Ranking 4 shapes of H₆⁵⁺

Shape I: Sites 1–6 are fixed at (0,1,1), (0,3,1), (1,0,0), (1,2,0), (2,1,1) and (3,2,2), in units of 2.8/√3.
Shape II: Sites 1–6 are fixed at (0,1,1), (1,0,0), (2,1,1), (3,2,0), (4,3,1) and (5,2,0), in units of 2.8/√3.
Shape III: Sites 1–6 are fixed at (0,2,1), (1,1,0), (1,1,2), (1,1,4), (2,0,1) and (2,2,3), in units of 2.8/√3.
Shape IV: Sites 1–6 are fixed at (0,0,1), (1,1,0), (1,1,2), (2,2,1), (3,3,0) and (3,3,2), in units of 2.8/√3.
Each site holds a proton. An electron in ℝ³ has H = −½Δ − Σ Zᵢ/rᵢ in atomic units, Zᵢ being the 6 charges and rᵢ its distances to them. How do I, II, III and IV rank by the ground energy E, and by E + U with the nuclear repulsion U?

Bounds are rounded outwards (lower ones down, upper ones up). Differences and the percentage come from the printed bounds.

First, each one's point group, its repulsion, and the upper bound from an atomic orbital exp(−Zᵢrᵢ) on the best site:
I (C₁): U = 6/2.8 + 3/√(31.36/3) + 2/√(62.72/3) + 3/√(86.24/3) + 1/5.6 is in [4.2462, 4.2463]. Site 4 feels the potential 3/2.8 + 1/3.23 + 1/4.57 ≈ 1.60, and gives E ≤ −2.08.
II (Ci): U = 5/2.8 + 2/√(31.36/3) + 2/√(62.72/3) + 2/√(86.24/3) + 1/√(148.96/3) + 2/√(156.8/3) + 1/8.4 is in [3.7523, 3.7524]. Site 3 feels the potential 2/2.8 + 1/3.23 + 1/4.57 + 1/5.36 ≈ 1.43, and gives E ≤ −1.91.
III (Cs): U = 6/2.8 + 2/√(31.36/3) + 3/√(62.72/3) + 3/√(86.24/3) + 1/√(125.44/3) is in [4.1317, 4.1318]. Site 3 feels the potential 3/2.8 + 2/3.23 ≈ 1.69, and gives E ≤ −2.17.
IV (C₂v): U = 6/2.8 + 2/√(31.36/3) + 3/√(62.72/3) + 2/5.6 + 2/√(148.96/3) is in [4.0585, 4.0586]. Site 4 feels the potential 4/2.8 + 1/4.57 ≈ 1.65, and gives E ≤ −2.12.

By Lieb's monotonicity theorem, E can't fall if none of the 15 distances shrinks. No matching of equal nuclei does that for any two of I, II, III and IV.

Write E = −k²/2. Relative to −½Δ + k²/2, each k/rᵢ has the eigenvalue 1/n on the nth shell of Sturmians (hydrogen orbitals with exponent k) about its site. Raising these to 1/(N+1) past shell N can only strengthen the attraction, and dropping them only weaken it, so finite matrices enclose E (Birman–Schwinger). The table has these enclosures, and how many of the 6 pairs they order.
N | I | II | III | IV | by E | by E+U | time
2 | [−3.59, −1.29] | [−3.58, −1.12] | [−3.58, −1.22] | [−3.58, −1.20] | 0 | 0 | 0.1 s
4 | [−2.43, −2.00] | [−2.28, −1.64] | [−2.37, −1.91] | [−2.36, −1.85] | 0 | 0 | 0.1 s
6 | [−2.322, −2.241] | [−2.09, −1.92] | [−2.262, −2.190] | [−2.24, −2.12] | 4 | 2 | 0.3 s
8 | [−2.307, −2.281] | [−2.052, −2.000] | [−2.246, −2.219] | [−2.211, −2.177] | 6 | 6 | 1.3 s

With the best bounds above, the differences in E are III − I in [0.035, 0.088], IV − III in [0.008, 0.069] and II − IV in [0.125, 0.211]. So I < III < IV < II. The widest enclosure is 23% of the least difference between I and II, 0.229. The single orbitals wrongly put III below I and IV below I. The differences in E + U are IV − II in [0.095, 0.182], III − IV in [0.004, 0.066] and I − III in [0.026, 0.080]. So II < IV < III < I.